Torsional levels of fluoromethyl thiocyanate

Let φ be the F–C–S–C dihedral angle of fluoromethyl thiocyanate (SMILES N#CSCF). In cm⁻¹, on 2π-periodic functions,

H = −(d/dφ)F(d/dφ) + V, F = 1.23 + 0.21 cos φ + 0.2 cos 2φ + 0.05 cos 3φ,
V = 795 + 189 cos φ + 673 cos 2φ + 367 cos 3φ.

V was fitted to MP2/def2-TZVPP energies along a relaxed scan (rms error 7 cm⁻¹), and F to the inverse reduced moment of inertia; the rounded numbers define H. Let E₀ < E₁ < … be the levels whose states are even in φ. Bound the ground level E₀ and the spacings above it, and find what they prove about the shape of fluoromethyl thiocyanate. All claims are about this model, not about experiment.

Bounds, including derived ones, the tabulated min U and any figure marked "at least" or "at most", are rounded outwards (lower ones down, upper ones up). Percentages come from the printed numbers.

Between 0° and 180°, V peaks at 0° (2024.0) and 149° (968.2). The well at 76° has V = 0.928 and V″ = 4544.28, so its harmonic quantum is √(2·1.07094·4544.28) = 98.658 and its harmonic ground level 50.257. The well at 180° has V = 912.000 and V″ = 800.000, so its harmonic quantum is √(2·1.17000·800.000) = 43.267 and its harmonic ground level 933.634.

For any S(φ), Barta's inequality with exp S gives E₀ ≥ min U, where U = V − (FS′)′ − FS′². A cosine series S makes U a polynomial in cos φ, whose minimum is checked by Sturm's theorem.

S = 9.6 cos φ − 10.03 cos 2φ gives U ≈ 510.86 + 394.20 cos φ + 657.35 cos 2φ + 159.55 cos 3φ + 229.62 cos 4φ + 0.51 cos 5φ + 15.31 cos 6φ + 5.03 cos 7φ, with the minima 41.22 at 75° and 42.13 at 121°.

S = 5.2895 cos φ − 9.7236 cos 2φ − 1.6753 cos 3φ gives a U with the minima 49.706 at 70° and 49.704 at 83°.

S = 7.4586 cos φ − 11.689 cos 2φ − 1.00578 cos 3φ − 0.37103 cos 4φ gives a U with the minima 49.944 at 70°, 49.945 at 81° and 49.946 at 111°.

cosines in S | best min U found | distance to the upper bound 50.055037, relative to the zero-point energy 49.1 | time
1 | 0.9 | 100% | 60 ms
2 | 41.2 | 18% | 100 ms
3 | 49.70 | 0.72% | 200 ms
4 | 49.94 | 0.23% | 200 ms
6 | 50.0462 | 0.018% | 400 ms
8 | 50.05450 | 0.0011% | 1.1 s

Excited levels need another argument. Keep cos mφ for m ≤ M. Within the omitted waves H ≥ 1.02m², and only the first 3 of them couple back, so a finite matrix bounds every level from below. That floor passes E₁₁ only from m ≈ √(931.4/1.02) = 30.2. The upper ends are Ritz values, and the results after this table use M = 54. Rows that would repeat the one above are left out.

M | E₀ | E₁₁ | time
18 | [48.8, 50.2] | [539, 1020] | 10 ms
24 | [50.0539, 50.0555] | [799, 953] | 20 ms
30 | [50.055035, 50.055039] | [862, 932] | 20 ms
36 | [50.055036, 50.055037] | [931.3717, 931.3750] | 30 ms
42 | [50.055036, 50.055037] | [931.374478, 931.374486] | 40 ms
48 | [50.055036, 50.055037] | [931.374482, 931.374483] | 50 ms

In this table Barta's bound with 4 cosines is passed at M = 24. The lowest harmonic level, 50.257, is too high by at least 0.20.

With E₁ in [146.7063, 146.7064], the spacing E₁ − E₀ is 96.651 to 96.652. The same truncation works in the other sector, where the bounds are subtracted before rounding. Among sin mφ, the lowest level is at most 6×10⁻⁹ above E₀. E₀ is about 918.1 below the lowest peak, at 149°.

Which levels belong to the well at 180°? A Ritz vector's residual, over the certified distance to the neighbouring levels, bounds the error in any probability (Davis–Kahan), here by 8×10⁻⁶. The weights from 149° to 180°, with its symmetric images, are:

level | energy | weight
E₀ | [50.055036, 50.055037] | ≤ 0.001
E₁ | [146.7063, 146.7064] | ≤ 0.001
E₂ | [241.2589, 241.2590] | ≤ 0.001
E₈ | [753.4865, 753.4866] | ≤ 0.001
E₉ | [826.3029, 826.3030] | ≤ 0.001
E₁₀ | [893.2311, 893.2312] | ≤ 0.001
E₁₁ | [931.374482, 931.374483] | [0.985, 0.986]

The omitted levels, E₃ to E₇, have weights of at most 0.001. So E₁₁ is the first of these levels to lie mostly in that range, and it is below the well's rim, 968.2. That conformer of fluoromethyl thiocyanate is 881.31 to 881.32 cm⁻¹ above the ground level. Against the well at 76°, the minima alone would say 911.07, and the harmonic levels 883.38.

Gaps and ratios use the printed bounds unless stated. Intermediate decimals and uncertified values are each rounded from full precision, but the harmonic levels and the differences between wells use the printed ones.